47 electrons in a two-dimensional parabolic dot

N = 47 electrons have H = Σ½(pᵢ² + rᵢ²) + ΣV(rᵢⱼ) on ℝ², in oscillator units, with V = 1/r for each of 1081 pair distances r. The ratio of the oscillator length to the effective Bohr radius is thus 1. E is the ground-state energy.

Bounds are rounded outwards (lower ones down, upper ones up), and the constants in the tangent bound in the safe direction. Gaps come from the printed numbers.

Filling shells gives 2 × 1 + 4 × 2 + 6 × 3 + 8 × 4 + 10 × 5 + 12 × 6 + 5 × 7 = 217 for V = 0, of which 216 is internal. Keeping fractions x of the internal kinetic energy and y of the trap leaves 216√(xy).

Tangent: convexity in r² gives 1/r ≥ 3/(2 × 4.1) − r²/(2 × 4.1³). Over 1081 pairs that uses 47 × 1/4.1³ ≤ 0.68195 of the trap, so E ≥ 1 + 216√0.31805 + 1621.5/4.1, at least 518.30.

Pairs: give them 0.1 of the kinetic energy and 0.72 of the trap, as 0.2p²/47 + 0.72r²/94 + 1/r each. Its levels are certified to be at least 0.3824 if even and 0.3826 if odd, and the Young diagram [2²³,1] allows the most even pairs, (1081 − 506)/2 = 287.5. So E ≥ 1 + 216√(0.9 × 0.28) + 287.5 × 0.3824 + 793.5 × 0.3826 ≥ 522.96. Giving them everything, as Hall and Post do, yields 492.63.

Onsager: centre a countercharge 47 on the centre of mass, ρ = 0, with surface density ∝ √(5.3² − ρ²). In the plane its potential is at least 35.25π(1 − ρ²/56.18)/5.3, and its self-energy is 662.7π/5.3. Spreading each electron on a sphere of radius 5.3/√141 costs at most √141/5.3. As field energy is positive, ΣV + 0.74384 × ½Σρᵢ² ≥ 1 × (589.226 − 105.301) up to rounding, so E ≥ 1 + 216√0.25616 + 483.925, at least 594.24.

From above, average the C(14, 5) determinants of least quanta at internal frequency Ω. By relative quanta q, with 1/r in units of √(πΩ/2):
q | pairs | ⟨1/r⟩ | product
0 | 54.941 | 1 | 54.941
1 | 225.353 | 1/2 | 112.677
2 | 82.706 | 1/2 | 41.353
3 | 238.674 | 3/8 | 89.503
4 | 71.542 | 3/8 | 26.828
5 | 179.384 | 5/16 | 56.058
6 | 47.202 | 5/16 | 14.751
7 | 103.376 | 35/128 | 28.267
8 | 23.165 | 35/128 | 6.334
9 | 40.944 | 63/256 | 10.076
10 | 6.698 | 63/256 | 1.648
11 | 6.693 | 231/1024 | 1.510
12 | 0.322 | 231/1024 | 0.073
The sum is 444.019, so the energy is 1 + 108(Ω + 1/Ω) + 556.495√Ω, and Ω = 0.46 gives E ≤ 662.90.

Relative to the shift 662.90 − 217, the gaps are 32% for the tangent, 31% for pairs and 15% for Onsager, so 594.24 ≤ E ≤ 662.90.

For other N:
N | free | tangent point | tangent bound | radius | Onsager | Ω | upper
23 | 75 | 3.3 | 160.39 | 4.35 | 172.25 | 0.51 | 200.67
46 | 210 | 4.05 | 500.23 | 5.25 | 572.57 | 0.46 | 639.41
48 | 224 | 4.1 | 536.54 | 5.3 | 616.20 | 0.45 | 686.67
94 | 610 | 5.05 | 1615.83 | 6.5 | 1947.83 | 0.41 | 2106.78